Completing the square for a linear rotor in an axial field

(a) A linear rotor has H = L² + V with V = 10 cos θ − cos³θ, in units of its rotational constant. E₀ is its lowest energy. Bound E₀ from below by factorizing H, and from above by a trial state.
(b) As in (a), with V = 10 cos θ − 2 cos³θ.
(c) As in (a), with V = 10 cos θ − 10 cos³θ.

Bounds are rounded outwards (lower ones down, upper ones up). Gaps, and the percentages by which bounds miss, come from the rounded numbers as printed.

(a) The ground state has no node, so work among functions of θ alone. Here ∇²ψ = ψ″ + ψ′ cot θ, with weight sin θ. With c = cos θ ∈ [−1, 1], V = 10c − c³.

For real W(θ), integrating ‖ψ′ + Wψ‖² by parts gives H = A†A + U, with A = d/dθ + W and U = V + div W − W², where div W = W′ + W cot θ. As A†A ≥ 0, E₀ ≥ inf U, and a number lies under U if the difference can be written with no negative term.

With W = a sin θ, U = −c³ + a²c² + (2a + 10)c − a², and inf U is largest near a = −1.77. For W = −(5/3) sin θ,
  div W = −10c/3 and W² = 25/9 − 25c²/9
  U = −c³ + 25c²/9 + 20c/3 − 25/9
  U + 35/6 = −c³ + 25c²/9 + 20c/3 + 55/18 = (c + 5/6)²(35/8 − c) + (5/72)(c + 1/2)² ≥ 0
so E₀ ≥ −35/6 > −5.84.

Upper bound. The mean energy of any trial state is at least E₀. Take ψ = 1 − 2c, so that ψ′ = 2 sin θ. Averaging over the normalized measure, ⟨cⁿ⁺²⟩/⟨cⁿ⟩ = (n + 1)/(n + 3) and odd moments vanish, so ⟨c²⟩ = 1/3 and ⟨c⁴⟩ = 1/5. Then
  norm = ⟨4c² − 4c + 1⟩ = 4/3 + 1 = 7/3
  kinetic = ⟨−4c² + 4⟩ = −4/3 + 4 = 8/3
  potential = ⟨−4c⁵ + 4c⁴ + 39c³ − 40c² + 10c⟩ = 4/5 − 40/3 = −188/15
and E₀ ≤ (8/3 − 188/15)/(7/3) = −148/35 < −4.22.

A more flexible state does better. Take ψ = 1 − 3c + 2c², so that ψ′ = (3 − 4c) sin θ. With ⟨c⁶⟩ = 1/7 as well,
  norm = ⟨4c⁴ − 12c³ + 13c² − 6c + 1⟩ = 4/5 + 13/3 + 1 = 92/15
  kinetic = ⟨−16c⁴ + 24c³ + 7c² − 24c + 9⟩ = −16/5 + 7/3 + 9 = 122/15
  potential = ⟨−4c⁷ + 12c⁶ + 27c⁵ − 114c⁴ + 129c³ − 60c² + 10c⟩ = 12/7 − 114/5 − 20 = −1438/35
and E₀ ≤ (122/15 − 1438/35)/(92/15) = −865/161 < −5.37.

So −5.84 ≤ E₀ ≤ −5.37, a gap of 13% of the zero-point energy (3.50). Numerically (uncertified) E₀ ≈ −5.501. On the same scale the lower bound misses it by 9.7%, and the upper bounds −4.22 and −5.37 by 37% and 3.7%. In the numerical state, ⟨A†A⟩ makes up 21% of E₀ + 35/6 and ⟨U + 35/6⟩ the other 79%.

(b) With c = cos θ ∈ [−1, 1], V = 10c − 2c³.

With W = a sin θ, U = −2c³ + a²c² + (2a + 10)c − a², and inf U is largest near a = −1.58. For W = −(3/2) sin θ,
  div W = −3c and W² = 9/4 − 9c²/4
  U = −2c³ + 9c²/4 + 7c − 9/4
  U + 27/5 = −2c³ + 9c²/4 + 7c + 63/20 = (c + 3/4)²(43/12 − 2c) + (5/3)(c + 33/40)² ≥ 0
so E₀ ≥ −27/5 = −5.4.

Upper bound. Take ψ = 1 − c, so that ψ′ = sin θ. Averaging over the normalized measure, ⟨cⁿ⁺²⟩/⟨cⁿ⟩ = (n + 1)/(n + 3) and odd moments vanish, so ⟨c²⟩ = 1/3 and ⟨c⁴⟩ = 1/5. Then
  norm = ⟨c² − 2c + 1⟩ = 1/3 + 1 = 4/3
  kinetic = ⟨−c² + 1⟩ = −1/3 + 1 = 2/3
  potential = ⟨−2c⁵ + 4c⁴ + 8c³ − 20c² + 10c⟩ = 4/5 − 20/3 = −88/15
and E₀ ≤ (2/3 − 88/15)/(4/3) = −39/10 = −3.9.

A more flexible state does better. Take ψ = 1 − 3c + 2c², so that ψ′ = (3 − 4c) sin θ. With ⟨c⁶⟩ = 1/7 as well,
  norm = ⟨4c⁴ − 12c³ + 13c² − 6c + 1⟩ = 4/5 + 13/3 + 1 = 92/15
  kinetic = ⟨−16c⁴ + 24c³ + 7c² − 24c + 9⟩ = −16/5 + 7/3 + 9 = 122/15
  potential = ⟨−8c⁷ + 24c⁶ + 14c⁵ − 108c⁴ + 128c³ − 60c² + 10c⟩ = 24/7 − 108/5 − 20 = −1336/35
and E₀ ≤ (122/15 − 1336/35)/(92/15) = −1577/322 < −4.89.

So −5.40 ≤ E₀ ≤ −4.89, a gap of 17% of the zero-point energy (3.02). Numerically (uncertified) E₀ ≈ −4.977. On the same scale the lower bound misses it by 14%, and the upper bounds −3.90 and −4.89 by 36% and 2.9%. In the numerical state, ⟨A†A⟩ makes up 20% of E₀ + 27/5 and ⟨U + 27/5⟩ the other 80%.

(c) With c = cos θ ∈ [−1, 1], V = 10c − 10c³.

With W = a sin θ, U = −10c³ + a²c² + (2a + 10)c − a², and inf U is largest near a = −0.709. For W = −sin θ,
  div W = −2c and W² = 1 − c²
  U = −10c³ + c² + 8c − 1
  U + 29/8 = −10c³ + c² + 8c + 21/8 = (c + 1/2)²(21/2 − 10c) + c²/2 ≥ 0
so E₀ ≥ −29/8 > −3.63.

With W = (bc² + a) sin θ, U = b²c⁶ + (2ab − b²)c⁴ + (4b − 10)c³ + (a² − 2ab)c² + (2a − 2b + 10)c − a², and inf U is largest near a = −1.20 and b = 2.08. For W = (2c² − 7/6) sin θ,
  div W = 8c³ − 19c/3 and W² = −4c⁶ + 26c⁴/3 − 217c²/36 + 49/36
  U = 4c⁶ − 26c⁴/3 − 2c³ + 217c²/36 + 11c/3 − 49/36
  U + 59/30 = (c + 1/3)²[4(c² − c/3 − 1)² + (2/9)(c + 7/6)² + 655/4488] + (405/1496)(c + 779/1215)² ≥ 0
so E₀ ≥ −59/30 > −1.97.

Upper bound. Take ψ = 1 − c, so that ψ′ = sin θ. Averaging over the normalized measure, ⟨cⁿ⁺²⟩/⟨cⁿ⟩ = (n + 1)/(n + 3) and odd moments vanish, so ⟨c²⟩ = 1/3 and ⟨c⁴⟩ = 1/5. Then
  norm = ⟨c² − 2c + 1⟩ = 1/3 + 1 = 4/3
  kinetic = ⟨−c² + 1⟩ = −1/3 + 1 = 2/3
  potential = ⟨−10c⁵ + 20c⁴ − 20c² + 10c⟩ = 4 − 20/3 = −8/3
and E₀ ≤ (2/3 − 8/3)/(4/3) = −3/2 = −1.5.

So −1.97 ≤ E₀ ≤ −1.50, a gap of 22% of the zero-point energy (2.17). Numerically (uncertified) E₀ ≈ −1.678. On the same scale the lower bounds −3.63 and −1.97 miss it by 90% and 13%, and the upper by 8.2%. In the numerical state, and for the last W, ⟨A†A⟩ makes up 28% of E₀ + 59/30 and ⟨U + 59/30⟩ the other 72%.